The quadrupole moment Θ_xx of isothiazole from energy bounds alone

Isothiazole, C₃H₃NS, is the planar ring S–N–CH–CH–CH, numbered 1 to 5 in that order. The ring atoms lie on a circle in the yz plane, with z pointing from its centre to S1 and numbers increasing from +z towards +y, and outside bonds are radial. It has S1–N2 = 1.67, N2–C3 = 1.32, C3–C4 = 1.43, C4–C5 = 1.38, C5–S1 = 1.72 and C–H = 1.09 Å. Ĥ is the Coulomb Hamiltonian of 6 π electrons (38 more are frozen) in 5 orbitals: π₁² π₂² π₃² of Hartree–Fock (RHF) in cc-pVDZ, and the 2 virtual π combinations closest to the STO-3G space. Its rounded integrals define a finite-basis problem, not the continuum one. Energies are in mEh, with totals counted from E(RHF) = −567.306 Eh. The Fock levels are π₁ −558, π₂ −375 (36% on C5), π₃ −352 (50% on S1), π₄ 188 (33% on C5) and π₅ 335 (38% on C4). Percentages are uncertified weights of orbitals on atoms and, below, of vectors in excitations i → a of the RHF determinant (only the largest are listed).

ψ is the lowest of 50 ¹A′ states (in Cs), and A is the quadrupole moment Θ_xx, ½Σq(3x² − r²) over all charges q, about the centre of nuclear charge (in ea₀²). Operators are projected on these states. Enclose ⟨A⟩ in ψ from the concavity of the lowest energy of Ĥ + λA, using a sharp floor under the second level and these trial states, found anew at each λ in fixed orbitals: Ritz vectors in the Hartree–Fock determinant's Krylov spaces. Bounds are rounded outwards. Widths are taken from the printed bounds; other table entries, intermediate steps and diagnostics use unrounded values.

As exceptions, the worked example's bounds on ⟨A⟩, its δ, each λ* and ratios quoted in the text come from the printed numbers. The Ritz bound U is rounded up, and Temple's L down.

Shell by shell, RHF gives −10.903 (nuclei and frozen electrons) + 2×0.741 (π₁) + 2×1.522 (π₂) + 2×1.289 (π₃) ≈ −3.80. A's spectrum lies between A₋ = −4.1 and A₊ = 3.27. With ψ as a trial state, the lowest ¹A′ level of Ĥ + λ(A + 3.8) obeys E₀(λ) ≤ E₀(0) + λ(⟨A⟩ + 3.8). So ⟨A⟩ is enclosed by a Ritz bound U ≥ E₀(0) and Temple's L = E − σ²/(β − E) ≤ E₀(±λ), where E and σ are a trial state's mean energy and spread. β is the second level (at λ = 0, 65% π₃ → π₄) rounded down, and is proved by an untimed Cholesky factorization after lifting the lowest state. λ is in mEh per ea₀².

Krylov 4 (4 functions) has U = −49.609. At λ = 20, L = −47.6244 − 15.555²/(260 + 47.6244) ≈ −48.411, so ⟨A⟩ ≥ −3.8 + (−48.411 + 49.609)/20 ≈ −3.75. At λ = −20, L = −52.3951 − 13.232²/(211 + 52.3951) ≈ −53.060, so ⟨A⟩ ≤ −3.8 + (−49.609 + 53.060)/20 ≈ −3.62.
λ | E | σ | β | L | ⟨A⟩
−100 | −75.072 | 19.1 | 101 | −77.142 | ≤ −3.52
−50 | −58.393 | 12.8 | 172 | −59.104 | ≤ −3.61
−20 | −52.395 | 13.2 | 211 | −53.060 | ≤ −3.62
−10 | −50.894 | 13.7 | 224 | −51.579 | ≤ −3.60
−5 | −50.226 | 14.0 | 230 | −50.925 | ≤ −3.53
0 | −49.609 | 14.3 | 236 | −50.325 | –
5 | −49.043 | 14.6 | 242 | −49.775 | ≥ −3.84
10 | −48.524 | 14.9 | 248 | −49.274 | ≥ −3.77
20 | −47.624 | 15.6 | 260 | −48.411 | ≥ −3.75
50 | −45.908 | 17.5 | 295 | −46.804 | ≥ −3.75
100 | −45.725 | 20.3 | 349 | −46.769 | ≥ −3.78

Summed over excited states, the uncertified curvature −E₀″(0) is χ = 2×0.189²/287 (65% π₃ → π₄) + 2×0.209²/385 (32% π₂ → π₄) + 2×0.250²/392 (47% π₂ → π₄) + 2×0.349²/673 (18% π₂ π₃ → π₄²) + … ≈ 0.00200. If the uncertainty δ = U − L(0) = 0.716 and χ stayed constant, ±λ would give a width of 2δ/λ + χλ, which is least, 0.11, at λ* = √(1.432/0.00200) ≈ 27. Of the actual 0.13, rounding aside, about 44% comes from the errors of L, 36% from curvature and the rest from the error of U. Upper bounds E cannot replace L: doing so at λ = ±1 would claim [−3.68277, −3.68077], and miss the true −3.68359.

For each trial space, trying round λ in a range set by λ*, the excitation gap and A's spread, and with the width in units of 0.116, the distance from RHF's −3.800 to the uncertified true −3.684:
trial | dimension | ms each | δ | λ* | best λ tried | lower | upper | width
RHF | 1 | <0.1 | 160 | 400 | 500, −100 | A₋ | 0.5 | 40
Krylov 2 | 2 | 0.2 | 17 | 130 | 200, −50 | −3.89 | −3.16 | 6.3
Krylov 4 | 4 | 0.4 | 0.72 | 27 | ±20 | −3.75 | −3.62 | 1.1
Krylov 6 | 6 | 0.5 | 0.043 | 6.6 | ±5 | −3.698 | −3.670 | 0.24
Krylov 8 | 8 | 0.6 | 0.0013 | 1.1 | ±1 | −3.6859 | −3.6812 | 0.041

From Krylov 4 to Krylov 8, δ shrinks 550-fold and the width 28-fold. The RHF value, −3.80037, is first excluded by Krylov 4, and Krylov 8 proves that correlation in this space raises ⟨A⟩ by 0.1144 to 0.1192 ea₀². ⟨A⟩ is negative, as Krylov 2 is the first to prove. Of the uncertified shift, 0.116, changes of occupation (chiefly π₁ −0.028, π₂ −0.076, π₃ −0.030, π₄ +0.084 and π₅ +0.049) supply 0.166. The other −0.050 is off-diagonal, A_pq times the density matrix, with its largest terms from π₁–π₃ (2×0.538×(−0.0192) ≈ −0.021), π₃–π₄ (2×0.336×(−0.0252) ≈ −0.017) and π₁–π₂ (2×0.418×(−0.0129) ≈ −0.011).